Temple and Schur bounds for Cr₆ as an open chain of 6

All 6 sites are Cr³⁺ (s = 3/2). H = Σ J Sᵢ·Sⱼ over 5 bonds (model values, cm⁻¹):
J = 14 on 2–3
J = 12 on 1–2, 3–4, 5–6
J = 8 on 4–5
Bound E(S), the lowest energy of total spin S, and find the ground state's spin.

Bounds are rounded outwards (lower ones down, upper ones up), and the squared elements w and the terms of Schur's sum are rounded up. Errors and differences come from the printed numbers.

With S(…) summing spins, H is H₀ = 12 S(1,3)·S₂ + 8 S(4,6)·S₅ plus V = 2 S₂·S₃ + 12 S₃·S₄ + 4 S₅·S₆. If S(1,3), S(1,2,3), S(4,6) and S(4,5,6) have spins a, b, c and d, H₀ has Kambe's levels ε = −6 a(a+1) + 6 b(b+1) − 4 c(c+1) + 4 d(d+1) − 37.5. Piece by piece,
  2 S₃·S(2,4) ≥ −2×(3/2)×(3 + 1) = −12
  10 S₃·S₄ ≥ −10×(3/2)×(3/2 + 1) = −37.5
  4 S₅·S₆ ≥ −4×(3/2)×(3/2 + 1) = −15
Pairs in several pieces get their full J: 10 + 2 = 12 on 3–4. So V ≥ −12 − 37.5 − 15 = −64.5.

By Weyl, a sector's nth level is at least its nth ε − 64.5; ρ is this bound for n = 2. Its first Kambe state has ⟨H⟩ = η ≥ E, where each bond of V adds J × projection factors × the dot product of the groups it joins. V's squared elements w to other states follow from 6j symbols, and only nonzero ones are listed. Temple gives E ≥ η − Σw/(ρ − η) if η < ρ. The Schur complement gives E ≥ L if L < ρ and Σ w/(ε − 64.5 − L) ≤ η − L.

S = 0, 34 multiplets: (a, b, c, d) = (3, 3/2, 3, 3/2) at ε = −120, (3, 3/2, 2, 3/2) at −96, (2, 1/2, 2, 1/2) at −90, (2, 3/2, 3, 3/2) at −84, …
  η = −120 + 2×(1/2)×(−6) + 12×(4/5)×(4/5)×(−15/4) + 4×(1/2)×(−6) = −166.8, and ρ = −160.5.
  To (3, 3/2, 2, 3/2) at −96: w = (4×12 + 5×4)²×63/2000 < 145.7
  To (2, 1/2, 2, 1/2) at −90: w = 12²×441/800 = 79.38
  To (2, 3/2, 3, 3/2) at −84: w = (5×2 − 4×12)²×63/2000 = 45.486
  To (3, 5/2, 3, 5/2) at −70: w = 12²×6/25 = 34.56
  To (2, 3/2, 2, 3/2) at −60: w = 12²×441/10000 = 6.3504
  To (3, 5/2, 2, 5/2) at −46: w = 12²×3/500 = 0.864
  To (2, 5/2, 3, 5/2) at −34: w = 12²×3/500 = 0.864
  To (2, 5/2, 2, 5/2) at −10: w = 12²×3/20000 = 0.0216
  Temple: E ≥ −166.8 − 313.226/6.3 ≥ −216.52, worse than Weyl's −184.5.
  Schur: L = −179.83 works, as 145.7/19.33 + 79.38/25.33 + 45.486/31.33 + 34.56/45.33 + 6.3504/55.33 + 0.864/69.33 + 0.864/81.33 + 0.0216/105.33 ≤ 7.538 + 3.134 + 1.452 + 0.763 + 0.115 + 0.013 + 0.011 + 0.001 = 13.027 ≤ 13.03.

S = 1, 90 multiplets: (a, b, c, d) = (3, 3/2, 3, 3/2) at ε = −120, (3, 3/2, 2, 1/2) at −108, (2, 1/2, 3, 3/2) at −102, (3, 3/2, 3, 5/2) at −100, …
  η = −120 + 2×(1/2)×(−6) + 12×(4/5)×(4/5)×(−11/4) + 4×(1/2)×(−6) = −159.12, and ρ = −172.5.
  To (3, 3/2, 2, 1/2) at −108: w = 12²×14/25 = 80.64
  To (2, 1/2, 3, 3/2) at −102: w = 12²×14/25 = 80.64
  To (3, 3/2, 3, 5/2) at −100: w = 12²×144/625 < 33.18
  To (3, 3/2, 2, 3/2) at −96: w = (44×12 + 75×4)²×7/50000 < 95.99
  To (2, 1/2, 2, 1/2) at −90: w = 12²×49/160 = 44.1
  To (3, 5/2, 3, 3/2) at −90: w = 12²×144/625 < 33.18
  To (2, 3/2, 3, 3/2) at −84: w = (75×2 − 44×12)²×7/50000 < 20.01
  To (2, 1/2, 2, 3/2) at −78: w = 12²×49/1000 = 7.056
  To (3, 3/2, 2, 5/2) at −76: w = 12²×18/3125 < 0.8295
  To (2, 3/2, 2, 1/2) at −72: w = 12²×49/1000 = 7.056
  To (3, 5/2, 3, 5/2) at −70: w = 12²×126/625 < 29.04
  To (3, 5/2, 2, 3/2) at −66: w = 12²×63/3125 < 2.904
  To (2, 3/2, 3, 5/2) at −64: w = 12²×63/3125 < 2.904
  To (2, 3/2, 2, 3/2) at −60: w = 12²×5929/250000 < 3.416
  To (2, 5/2, 3, 3/2) at −54: w = 12²×18/3125 < 0.8295
  To (3, 5/2, 2, 5/2) at −46: w = 12²×63/12500 < 0.7258
  To (2, 3/2, 2, 5/2) at −40: w = 12²×63/125000 < 0.07258
  To (2, 5/2, 3, 5/2) at −34: w = 12²×63/12500 < 0.7258
  To (2, 5/2, 2, 3/2) at −30: w = 12²×63/125000 < 0.07258
  To (2, 5/2, 2, 5/2) at −10: w = 12²×63/500000 < 0.01815
  Temple fails, as η ≥ ρ.
  Schur: L = −182.68 works, as 80.64/10.18 + 80.64/16.18 + 33.18/18.18 + 95.99/22.18 + 44.1/28.18 + 33.18/28.18 + 20.01/34.18 + 7.056/40.18 + 0.8295/42.18 + 7.056/46.18 + 29.04/48.18 + 2.904/52.18 + 2.904/54.18 + 3.416/58.18 + 0.8295/64.18 + 0.7258/72.18 + 0.07258/78.18 + 0.7258/84.18 + 0.07258/88.18 + 0.01815/108.18 ≤ 7.922 + 4.984 + 1.826 + 4.328 + 1.565 + 1.178 + 0.586 + 0.176 + 0.02 + 0.153 + 0.603 + 0.056 + 0.054 + 0.059 + 0.013 + 0.011 + 0.001 + 0.009 + 0.001 + 0.001 = 23.546 ≤ 23.56.

S = 2, 120 multiplets: (a, b, c, d) = (3, 3/2, 3, 3/2) at ε = −120, (3, 3/2, 2, 1/2) at −108, (2, 1/2, 3, 3/2) at −102, (3, 3/2, 3, 5/2) at −100, …
  η = −120 + 2×(1/2)×(−6) + 12×(4/5)×(4/5)×(−3/4) + 4×(1/2)×(−6) = −143.76, and ρ = −172.5.
  To (3, 3/2, 2, 1/2) at −108: w = 12²×126/125 = 145.152
  To (2, 1/2, 3, 3/2) at −102: w = 12²×126/125 = 145.152
  To (3, 3/2, 3, 5/2) at −100: w = 12²×336/625 = 77.4144
  To (3, 3/2, 2, 3/2) at −96: w = (4×12 + 25×4)²×63/50000 < 27.5991
  To (3, 5/2, 3, 3/2) at −90: w = 12²×336/625 = 77.4144
  To (2, 3/2, 3, 3/2) at −84: w = (25×2 − 4×12)²×63/50000 = 0.00504
  To (2, 1/2, 3, 5/2) at −82: w = 12²×21/500 = 6.048
  To (2, 1/2, 2, 3/2) at −78: w = 12²×441/5000 = 12.7008
  To (3, 5/2, 2, 1/2) at −78: w = 12²×21/500 = 6.048
  To (3, 3/2, 2, 5/2) at −76: w = 12²×42/3125 = 1.93536
  To (2, 3/2, 2, 1/2) at −72: w = 12²×441/5000 = 12.7008
  To (3, 5/2, 3, 5/2) at −70: w = 12²×84/625 = 19.3536
  To (3, 5/2, 2, 3/2) at −66: w = 12²×147/3125 = 6.77376
  To (2, 3/2, 3, 5/2) at −64: w = 12²×147/3125 = 6.77376
  To (2, 3/2, 2, 3/2) at −60: w = 12²×441/250000 = 0.254016
  To (2, 1/2, 2, 5/2) at −58: w = 12²×21/20000 = 0.1512
  To (2, 5/2, 3, 3/2) at −54: w = 12²×42/3125 = 1.93536
  To (3, 5/2, 2, 5/2) at −46: w = 12²×21/6250 = 0.48384
  To (2, 5/2, 2, 1/2) at −42: w = 12²×21/20000 = 0.1512
  To (2, 3/2, 2, 5/2) at −40: w = 12²×147/125000 = 0.169344
  To (2, 5/2, 3, 5/2) at −34: w = 12²×21/6250 = 0.48384
  To (2, 5/2, 2, 3/2) at −30: w = 12²×147/125000 = 0.169344
  To (2, 5/2, 2, 5/2) at −10: w = 12²×21/250000 = 0.012096
  Temple fails, as η ≥ ρ.
  Schur: L = −181.13 works, as 145.152/8.63 + 145.152/14.63 + 77.4144/16.63 + 27.5991/20.63 + 77.4144/26.63 + 0.00504/32.63 + 6.048/34.63 + 12.7008/38.63 + 6.048/38.63 + 1.93536/40.63 + 12.7008/44.63 + 19.3536/46.63 + 6.77376/50.63 + 6.77376/52.63 + 0.254016/56.63 + 0.1512/58.63 + 1.93536/62.63 + 0.48384/70.63 + 0.1512/74.63 + 0.169344/76.63 + 0.48384/82.63 + 0.169344/86.63 + 0.012096/106.63 ≤ 16.81947 + 9.92154 + 4.65511 + 1.33782 + 2.90704 + 0.00016 + 0.17465 + 0.32879 + 0.15657 + 0.04764 + 0.28458 + 0.41505 + 0.13379 + 0.12871 + 0.00449 + 0.00258 + 0.03091 + 0.00686 + 0.00203 + 0.00221 + 0.00586 + 0.00196 + 0.00012 = 37.36794 ≤ 37.37.

S = 3, 120 multiplets: (a, b, c, d) = (3, 3/2, 3, 3/2) at ε = −120, (3, 3/2, 3, 5/2) at −100, (3, 3/2, 2, 3/2) at −96, (3, 5/2, 3, 3/2) at −90, …
  η = −120 + 2×(1/2)×(−6) + 12×(4/5)×(4/5)×(9/4) + 4×(1/2)×(−6) = −120.72, and ρ = −164.5.
  To (3, 3/2, 3, 5/2) at −100: w = 12²×384/625 < 88.48
  To (3, 3/2, 2, 3/2) at −96: w = (12×12 − 25×4)²×63/50000 < 2.44
  To (3, 5/2, 3, 3/2) at −90: w = 12²×384/625 < 88.48
  To (2, 3/2, 3, 3/2) at −84: w = (25×2 + 12×12)²×63/50000 < 47.43
  To (2, 1/2, 3, 5/2) at −82: w = 12²×21/100 = 30.24
  To (3, 5/2, 2, 1/2) at −78: w = 12²×21/100 = 30.24
  To (3, 3/2, 2, 5/2) at −76: w = 12²×48/3125 < 2.212
  To (3, 5/2, 3, 5/2) at −70: w = 12²×36/625 = 8.2944
  To (3, 5/2, 2, 3/2) at −66: w = 12²×168/3125 < 7.742
  To (2, 3/2, 3, 5/2) at −64: w = 12²×168/3125 < 7.742
  To (2, 3/2, 2, 3/2) at −60: w = 12²×3969/250000 < 2.287
  To (2, 1/2, 2, 5/2) at −58: w = 12²×21/4000 = 0.756
  To (2, 5/2, 3, 3/2) at −54: w = 12²×48/3125 < 2.212
  To (3, 5/2, 2, 5/2) at −46: w = 12²×9/6250 < 0.2074
  To (2, 5/2, 2, 1/2) at −42: w = 12²×21/4000 = 0.756
  To (2, 3/2, 2, 5/2) at −40: w = 12²×21/15625 < 0.1936
  To (2, 5/2, 3, 5/2) at −34: w = 12²×9/6250 < 0.2074
  To (2, 5/2, 2, 3/2) at −30: w = 12²×21/15625 < 0.1936
  To (2, 5/2, 2, 5/2) at −10: w = 12²×9/250000 = 0.005184
  Temple fails, as η ≥ ρ.
  Schur: L = −167.19 works, as 88.48/2.69 + 2.44/6.69 + 88.48/12.69 + 47.43/18.69 + 30.24/20.69 + 30.24/24.69 + 2.212/26.69 + 8.2944/32.69 + 7.742/36.69 + 7.742/38.69 + 2.287/42.69 + 0.756/44.69 + 2.212/48.69 + 0.2074/56.69 + 0.756/60.69 + 0.1936/62.69 + 0.2074/68.69 + 0.1936/72.69 + 0.005184/92.69 ≤ 32.893 + 0.365 + 6.973 + 2.538 + 1.462 + 1.225 + 0.083 + 0.254 + 0.212 + 0.201 + 0.054 + 0.017 + 0.046 + 0.004 + 0.013 + 0.004 + 0.004 + 0.003 + 0.001 = 46.352 ≤ 46.47.

Diagonalization certifies −172.377 ≤ E(0) ≤ −172.376. Errors from that upper end, relative to η − E ≈ −166.8 + 172.376 = 5.576, with Schur and Ritz keeping the lowest Kambe states exactly:
  Weyl: ≥ −184.5 (217%)
  Temple: ≥ −216.52 (792%)
  1 state: ≥ −179.83 (134%), ≤ −166.8 (100%)
  2 states: ≥ −175.61 (58%), ≤ −169.86 (45%)
  3 states: ≥ −174.39 (36%), ≤ −170.68 (30%)
  5 states: ≥ −173.10 (13%), ≤ −171.63 (13%)
  9 states: ≥ −172.70 (5.8%), ≤ −171.96 (7.5%)
  17 states: ≥ −172.391 (0.27%), ≤ −172.346 (0.54%)
Second-order perturbation theory, −166.8 − 145.7/24 − 79.38/30 − 45.486/36 − 34.56/50 − 6.3504/60 − 0.864/74 − 0.864/86 − 0.0216/110 ≈ −177.60, is too low by 94% of η − E.

For other spins Weyl gives E(4) ≥ −164.5 from (3, 3/2, 3, 5/2), E(5) ≥ −136.5 from (3, 3/2, 3, 7/2), E(6) ≥ −106.5 from (3, 5/2, 3, 7/2), and no less for the rest. That leaves S = 0, 1 and 2 open. With every sector diagonalized, E(0) ≤ −172.376 and any other spin has E ≥ −168.649, so 0 is lowest, by at least 3.727 cm⁻¹.